The dipole moment μ_z of H₂CTi⁺ from energy bounds alone

H₂CTi⁺ is planar (yz), with C–Ti in that order along the twofold axis z. It has C–H = 1.11 Å, C–Ti = 1.83 Å and ∠HCTi = 123°. Ĥ is the Coulomb Hamiltonian of 5 electrons (24 more are frozen) in 10 orbitals: 8a₁² 3b₁² 1a₂¹ of Hartree–Fock (ROHF) in def2-TZVP, and the 7 virtual combinations closest to the MINAO space. Its rounded integrals define a finite-basis problem, not the continuum one. Energies are in mEh, with totals counted from E(ROHF) = −887.102 Eh. The spin-averaged Fock levels are 8a₁ −605 (65% on C), 3b₁ −485 (51% on Ti), 1a₂ −305 (100% on Ti), 9a₁ −177 (98% on Ti), 4b₂ −36 (95% on Ti), 10a₁ −26, 4b₁ −26, 11a₁ 49 (73% on Ti), 12a₁ 392 (55% on H) and 5b₂ 454 (56% on H). Percentages are uncertified weights of orbitals on sets of like atoms and, below, of vectors in excitations i → a of the ROHF determinant (only the largest are listed).

ψ is the lowest of 814 ²A₂ states (in C₂v), and A is the dipole moment μ_z, Σqz over all charges q, about the centre of nuclear charge (in D). Operators are projected on these states. Enclose ⟨A⟩ in ψ from the concavity of the lowest energy of Ĥ + λA, using a sharp floor under the second level and these trial states, found anew at each λ in fixed orbitals: Ritz vectors in the Hartree–Fock determinant's Krylov spaces. Bounds are rounded outwards. Widths are taken from the printed bounds; other table entries, intermediate steps and diagnostics use unrounded values.

As exceptions, the worked example's bounds on ⟨A⟩, its δ, each λ* and ratios quoted in the text come from the printed numbers. The Ritz bound U is rounded up, and Temple's L down.

Shell by shell, ROHF gives −4.426 (frozen electrons) + 2×4.174 (8a₁) + 2×2.090 (3b₁) − 2.572 (1a₂) ≈ 5.53. A's spectrum lies between A₋ = −21.3 and A₊ = 35.5. With ψ as a trial state, the lowest ²A₂ level of Ĥ + λ(A − 5.5) obeys E₀(λ) ≤ E₀(0) + λ(⟨A⟩ − 5.5). So ⟨A⟩ is enclosed by a Ritz bound U ≥ E₀(0) and Temple's L = E − σ²/(β − E) ≤ E₀(±λ), where E and σ are a trial state's mean energy and spread. β is the second level (at λ = 0, 72% 3b₁ 1a₂ → 4b₂ 10a₁) rounded down, and is proved by an untimed Cholesky factorization after lifting the lowest state. λ is in mEh per D.

Krylov 8 (8 functions) has U = −84.76. At λ = 5, L = −89.181 − 13.560²/(−40 + 89.181) > −92.93, so ⟨A⟩ ≥ 5.5 + (−92.93 + 84.76)/5 ≈ 3.8. At λ = −10, L = −86.063 − 12.775²/(−26 + 86.063) ≈ −88.79, so ⟨A⟩ ≤ 5.5 + (−84.76 + 88.79)/10 ≈ 6.0.
λ | E | σ | β | L | ⟨A⟩
−20 | −100.19 | 9.55 | −29 | −101.48 | ≤ 6.4
−10 | −86.06 | 12.8 | −26 | −88.79 | ≤ 6.0
−5 | −83.76 | 13.1 | −27 | −86.80 | ≤ 6.0
−2 | −83.96 | 13.2 | −30 | −87.20 | ≤ 6.8
0 | −84.77 | 13.2 | −32 | −88.08 | –
1 | −85.38 | 13.2 | −33 | −88.72 | ≥ 1.5
2 | −86.12 | 13.3 | −35 | −89.58 | ≥ 3.0
5 | −89.18 | 13.6 | −40 | −92.93 | ≥ 3.8
10 | −97.18 | 14.4 | −52 | −101.77 | ≥ 3.7
20 | −124.79 | 21.1 | −98 | −141.39 | ≥ 2.6

Summed over excited states, the uncertified curvature −E₀″(0) is χ = 2×1.61²/432 (24% 8a₁ 3b₁ → 9a₁ 4b₁) + 2×1.56²/438 (20% 8a₁ 3b₁ 1a₂ → 4b₂ 10a₁ 11a₁) + 2×2.09²/441 (20% 8a₁ 3b₁ → 4b₁ 11a₁) + 2×1.99²/448 (20% 8a₁² 1a₂ → 9a₁ 4b₂ 4b₁) + … ≈ 0.138. If the uncertainty δ = U − L(0) = 3.32 and χ stayed constant, ±λ would give a width of 2δ/λ + χλ, which is least, 1.9, at λ* = √(6.64/0.138) ≈ 6.9. Of the actual 2.2, rounding aside, about 50% comes from curvature, 44% from the errors of L and the rest from the error of U. Upper bounds E cannot replace L: doing so at λ = ±0.1 would claim [4.9532, 4.9667], and miss the true 4.9493.

For each trial space, trying round λ in a range set by λ*, the excitation gap and A's spread, and with the width in units of 0.581, the distance from ROHF's 5.530 to the uncertified true 4.949:
trial | dimension | ms each | δ | λ* | best λ tried | lower | upper | width
ROHF | 1 | <0.1 | no bound, as E > β | – | – | – | – | –
Krylov 2 | 2 | 1 | 530 | 88 | 10, −20 | A₋ | A₊ | 98
Krylov 4 | 4 | 3 | 30 | 21 | 10, −20 | −1.5 | 7.3 | 15
Krylov 6 | 6 | 5 | 13 | 14 | ±10 | 2.6 | 6.6 | 6.9
Krylov 8 | 8 | 6 | 3.3 | 6.9 | 5, −10 | 3.8 | 6.0 | 3.8
Krylov 12 | 12 | 9 | 0.44 | 2.5 | ±2 | 4.58 | 5.29 | 1.2
Krylov 16 | 16 | 12 | 0.092 | 1.2 | ±1 | 4.77 | 5.11 | 0.59
Krylov 24 | 24 | 19 | 0.0012 | 0.13 | ±0.1 | 4.929 | 4.969 | 0.069

From Krylov 8 to Krylov 24, δ shrinks 2800-fold and the width 55-fold. The ROHF value, 5.5303, is first excluded by Krylov 12, and Krylov 24 proves that correlation in this space lowers ⟨A⟩ by 0.561 to 0.602 D. ⟨A⟩ is positive, as Krylov 6 is the first to prove. Of the uncertified shift, −0.581, changes of occupation (chiefly 8a₁ −0.073, 3b₁ −0.194, 4b₂ +0.027, 4b₁ +0.165 and 11a₁ +0.061) supply −0.629. The other 0.048 is off-diagonal, A_pq times the density matrix, with its largest terms from 8a₁–11a₁ (2×3.37×(−0.108) ≈ −0.73), 3b₁–4b₁ (2×4.16×0.0795 ≈ 0.66) and 8a₁–9a₁ (2×0.669×0.0894 ≈ 0.12).

Varying C–Ti, with new orbitals but λ kept near its best value above, Krylov 24 gives:
C–Ti | ROHF value | β − U | δ | λ | lower | upper
1.60 Å | 4.69 | 110 | 4.5×10⁻⁶ | ±0.05 | 3.9510 | 3.9570
1.83 Å | 5.53 | 53 | 0.0012 | ±0.1 | 4.929 | 4.969
2.00 Å | 5.1 | 31 | 0.055 | ±0.5 | 5.06 | 5.38
2.20 Å | 4.03 | 17 | 0.65 | ±0.5 | 3.8 | 6.6

So ⟨A⟩ rises at each step up to 2.00 Å.